14 to 33 fermions held together by a power-law potential

N identical fermions move in the three-dimensional continuum at zero total momentum, with H = Σpᵢ²/2m + Σv(rᵢⱼ) over all pairs and v(r) = r⁴. Units are ħ = m = 1. They have three spin states. Bound the bottom E of the spectrum when these hold 5 + 5 + 4, 6 + 6 + 6 or 11 + 11 + 11 particles.

Bounds are rounded outwards (lower ones down, upper ones up), with each boson energy in the summary rounded up. Gaps come from the printed numbers.

Pairs. At zero total momentum H is the sum over pairs of ap² + v with a = 2/N (Hall–Post), so an even pair is above that operator's lowest even level, and an odd pair above its lowest odd one. Even pairs outnumber odd ones by at most Σ(column − row) over the Young diagram whose columns are the spin populations.
Stars. H is also half the sum, over each choice of a central particle, of the others moving independently around it in ap² + v with a = 1/(N − 1) (Lévy-Leblond). They must fill its levels by Pauli's rule. Let Fₙ be the sum of the lowest n states; labels such as 1p count the levels within a partial wave. A spin state with n particles then contributes [(N − n)Fₙ + nFₙ₋₁]/2.
Upper bounds come from determinants of oscillator orbitals, the lowest being exp(−r²/2s), filled in the order x, y, z, xx, xy, xz, yy, …. With Q quanta, their internal kinetic energy is (Q + (3/2)(N − 1))/2s, and their potential energy is a sum of Talmi integrals Iₖ, the means of v in the densities r²ᵏ exp(−r²/2s). As v is convex in r², any tangent α + λr² lies below it, and that solvable problem bounds E from the same side (envelope theory).

N = 5 + 5 + 4. At a = 1/7 the even and odd levels are at least 1.038 and 1.942. The diagram gives −13, so at least 52 of the 91 pairs are odd, and E ≥ 39 × 1.038 + 52 × 1.942 ≥ 141.4. At a = 1/13 the lowest states are at or above 0.687 (1s), 1.285 (1p ×3) and 1.961 (1d ×5), so E ≥ 9 F₅ + 10 F₄ + 2 F₃ = 9 × 6.503 + 10 × 4.542 + 2 × 3.257 ≥ 110.4. The determinant has Q = 13 and ⟨H⟩ = 16.25/s + (1833/64)I₀ + (715/16)I₁ + (267/32)I₂ + (123/16)I₃ + (105/64)I₄. At s = 0.132, I₀, I₁, … ≈ 0.2614, 0.6098, 1.098, 1.725, 2.492, so ⟨H⟩ ≈ 123.11 + 61.25 and E ≤ 184.4. The tangent at r = 0.874 has α ≈ −0.5835 and λ ≈ 1.528, so E ≥ 91α + 32.5√(28λ) ≥ 159.4.

N = 6 + 6 + 6. At a = 1/9 the even and odd levels are at least 0.878 and 1.642. The diagram gives −27, so at least 90 of the 153 pairs are odd, and E ≥ 63 × 0.878 + 90 × 1.642 ≥ 203.0. At a = 1/17 the lowest states are at or above 0.574 (1s), 1.075 (1p ×3) and 1.639 (1d ×5), so E ≥ 18 F₆ + 9 F₅ = 18 × 7.077 + 9 × 5.438 ≥ 176.3. The determinant has Q = 21 and ⟨H⟩ = 23.25/s + (2691/64)I₀ + (1131/16)I₁ + (381/32)I₂ + (303/16)I₃ + (603/64)I₄. At s = 0.118, I₀, I₁, … ≈ 0.20886, 0.48734, 0.87721, 1.3785, 1.9911, so ⟨H⟩ ≈ 197.03 + 98.54 and E ≤ 295.6. The tangent at r = 0.863 has α ≈ −0.5547 and λ ≈ 1.490, so E ≥ 153α + 46.5√(36λ) ≥ 255.6.

N = 11 + 11 + 11. At a = 2/33 the even and odd levels are at least 0.586 and 1.096. The diagram gives −132, so at least 330 of the 528 pairs are odd, and E ≥ 198 × 0.586 + 330 × 1.096 ≥ 477.7. At a = 1/32 the lowest states are at or above 0.376 (1s), 0.705 (1p ×3), 1.075 (1d ×5), 1.155 (2s) and 1.480 (1f ×7), so E ≥ 33 F₁₁ + 16.5 F₁₀ = 33 × 10.501 + 16.5 × 9.021 ≥ 495.3. The determinant has Q = 54 and ⟨H⟩ ≈ 51/s + 32832 s². At s = 0.0919, ⟨H⟩ ≈ 555.0 + 277.3 and E ≤ 832.3. The tangent at r = 0.821 has α ≈ −0.4543 and λ ≈ 1.348, so E ≥ 528α + 102√(66λ) ≥ 722.2.

Summary. The first bound puts every pair in the even level. The gap is between the best lower bound and the upper one, relative to the trial state's kinetic energy.
N | no Pauli rule | parity | stars | envelope | upper bound | gap
5 + 5 + 4 | 94.4 | 141.4 | 110.4 | 159.4 | 184.4 | 20% (envelope)
6 + 6 + 6 | 134.3 | 203.0 | 176.3 | 255.6 | 295.6 | 20% (envelope)
11 + 11 + 11 | 309.4 | 477.7 | 495.3 | 722.2 | 832.3 | 20% (envelope)
Subtracting the energy of a Gaussian state of as many bosons proves that antisymmetry costs at least 159.4 − 95.7 = 63.7 for N = 14, 255.6 − 136.1 = 119.5 for N = 18 and 722.2 − 313.5 = 408.7 for N = 33.